TM gap above band 8 of a rectangular photonic crystal of round rods, with plane group pg

Light in the plane of an infinite crystal obeys −∇²E = (2πν)² εE, for the field perpendicular to the plane, where ν is 1 over the vacuum wavelength. The cell is spanned by perpendicular vectors of lengths 1 and 1.5. With centres in fractional coordinates, ε = 9 in discs of radius 0.16 centred at (0.3, 0.2) and (0.7, 0.7); ε = 9 in discs of radius 0.11 centred at (0.2, 0.8) and (0.8, 0.3); and ε = 1 elsewhere. Bound max ν₈(k) and min ν₉(k) over the Brillouin zone.

Bounds, including that on |k|, are rounded outwards (lower ones down, upper ones up). So are the percentages that bound gap/midgap, which come from the printed bounds on ν.

Wave vectors are listed in the reciprocal basis, so exp(2πi G·r) is periodic for integers G = (h, j), and |G|² = h² + (4/9)j². The discs fill f = 2×π×0.16²/1.5 ≈ 0.1072 and 2×π×0.11²/1.5 ≈ 0.05068 of the cell. So ε has mean 2.263 and Fourier coefficients 8 × Σ f F S, where F = 2J₁(x)/x at x = 2π|G| × radius, and S is the mean of exp(−2πi G·r) over the centres. These are the first few, with each entry calculated from unrounded values:

G | G² | x | F | S | coefficient
(0, 1) | 4/9 | 0.67, 0.46 | 0.945, 0.974 | 0, 0 | 0
(1, 0) | 1 | 1.01, 0.69 | 0.879, 0.941 | −0.309, 0.309 | −0.115
(1, 1) | 13/9 | 1.21, 0.83 | 0.828, 0.916 | −0.905 − 0.294i, 0.905 − 0.294i | −0.307 − 0.318i
(0, 2) | 16/9 | 1.34, 0.92 | 0.792, 0.898 | −0.809 − 0.588i, −0.809 + 0.588i | −0.844 − 0.185i
(1, 2) | 25/9 | 1.68, 1.15 | 0.688, 0.843 | 0.25 + 0.182i, −0.25 + 0.182i | 0.062 + 0.169i
(2, 0) | 4 | 2.01, 1.38 | 0.573, 0.779 | −0.809, −0.809 | −0.653
(0, 3) | 4 | 2.01, 1.38 | 0.573, 0.779 | 0, 0 | 0

Write [g] for a function's matrix in the kept plane waves. Ritz's method, with [ε], gives upper bounds. By Cauchy–Schwarz, multiplication by a positive g is at least the operator that is [1/g]⁻¹ on those waves and 0 on the rest. Apply that to g = c − ε, with a constant c > 9. The omitted waves then decouple and see ε = c. So replacing [ε] by c − [1/g]⁻¹ gives lower bounds, so long as each omitted wave has |k + G|² ≥ cν².

Symmetry and time reversal leave 1/4 of the zone, a quadrilateral with corners Γ = (0, 0), Y = (0, 1/2), X = (1/2, 0) and S = (1/2, 1/2). There |k| ≤ 0.601, so c = (least omitted |G| − 0.601)²/0.97², rounded down, serves up to ν = 0.97. Where a coarse search puts the edges:

waves | next G² | c | ν₈ at X | ν₉ at (1/4, 1/4) | time
15 | 4 | 2.08 | ≤ 0.972, no lower bound | ≤ 0.980, no lower bound | 5 ms
47 | 97/9 | 7.64 | ≤ 0.826, no lower bound | ≤ 0.898, no lower bound | 10 ms
133 | 256/9 | 23.8 | [0.770, 0.787] | [0.8644, 0.8736] | 0.1 s
349 | 676/9 | 69.1 | [0.7817, 0.7845] | [0.8705, 0.8721] | 1.3 s

With 349 waves, the symmetry points and corners have:

k | vacuum ν² | ν₈ | ν₉
Γ | 0, 4/9 (×2), 1 (×2), 13/9 (×4) | [0.773, 0.777] | [0.885, 0.887]
Y | 1/9 (×2), 1 (×2), 10/9 (×4), 2 (×4) | [0.738, 0.742] | [0.890, 0.893]
X | 1/4 (×2), 25/36 (×4), 73/36 (×4) | [0.781, 0.785] | [0.904, 0.907]
S | 13/36 (×4), 5/4 (×4), 85/36 (×4) | [0.761, 0.765] | [0.881, 0.884]

The quadratic form is convex in k. So on a triangle, the top Ritz value in the centre's eight lowest states is greatest at a corner, and bounds ν₈ from above. Five triangles give ν₈ ≤ 0.8081:

corners | its ν there
Γ, Y, (1/4, 1/4) | 0.8020, 0.7561, 0.7819
Γ, (1/4, 0), (1/4, 1/4) | 0.7931, 0.7756, 0.7749
(1/4, 0), X, (1/4, 1/4) | 0.7757, 0.8001, 0.7829
(1/4, 1/4), Y, S | 0.7760, 0.7820, 0.8081
(1/4, 1/4), X, S | 0.7828, 0.8077, 0.7871

For ν₉, take the lower-bound form, replace it by its tangent in k at the centre, and add a large penalty, of rank eight, on its own eight lowest states there. The least eigenvalue is then at most ν₉², and concave in k, so it's least at a corner. Five triangles give ν₉ ≥ 0.8474:

corners | its ν there
Γ, Y, (1/4, 1/4) | 0.8581, 0.8591, 0.8482
Γ, X, (1/4, 1/4) | 0.8474, 0.8636, 0.8585
(1/4, 1/4), Y, (1/4, 1/2) | 0.8496, 0.8717, 0.8726
(1/4, 1/4), (1/4, 1/2), S | 0.8567, 0.8691, 0.8547
(1/4, 1/4), X, S | 0.8500, 0.8851, 0.8498

Now bisect the worst cell repeatedly, each half keeping its parent's bound if that is better.

triangles | max ν₈ ≤ | min ν₉ ≥ | gap/midgap ≥ | time
2 + 2 | 0.8458 | 0.7830 | not proved | 0.6 s
5 + 5 | 0.8081 | 0.8474 | 4.7% | 1.9 s
20 + 20 | 0.7857 | 0.8604 | 9.0% | 7.9 s
80 + 80 | 0.7845 | 0.8694 | 10.2% | 33 s
80 + 240 | 0.7845 | 0.8697 | 10.3% | 99 s

So 0.7845 < ν < 0.8697 has no TM mode. Conversely ν₈ ≥ 0.7817 at X and ν₉ ≤ 0.8715 at (1/4, 5/16), which encloses both edges and limits the ratio to 10.9%. Before rounding, the cutoff's uncertainty in those two levels makes up nearly all of the enclosures' combined width. Those two Ritz states hold 86% and 45% of their electric energy where ε = 9.

With 147 waves and other sizes:

radius | max ν₈ | min ν₉
0.145, 0.095 | [0.819, 0.847] | [0.886, 0.903]
0.155, 0.105 | [0.780, 0.806] | [0.868, 0.883]
0.165, 0.115 | [0.745, 0.769] | [0.845, 0.864]
0.175, 0.125 | [0.716, 0.737] | [0.819, 0.841]

Raising ε anywhere lowers every frequency, so 0.806 < ν < 0.845 stays free of TM modes even if each radius errs independently by up to 0.005.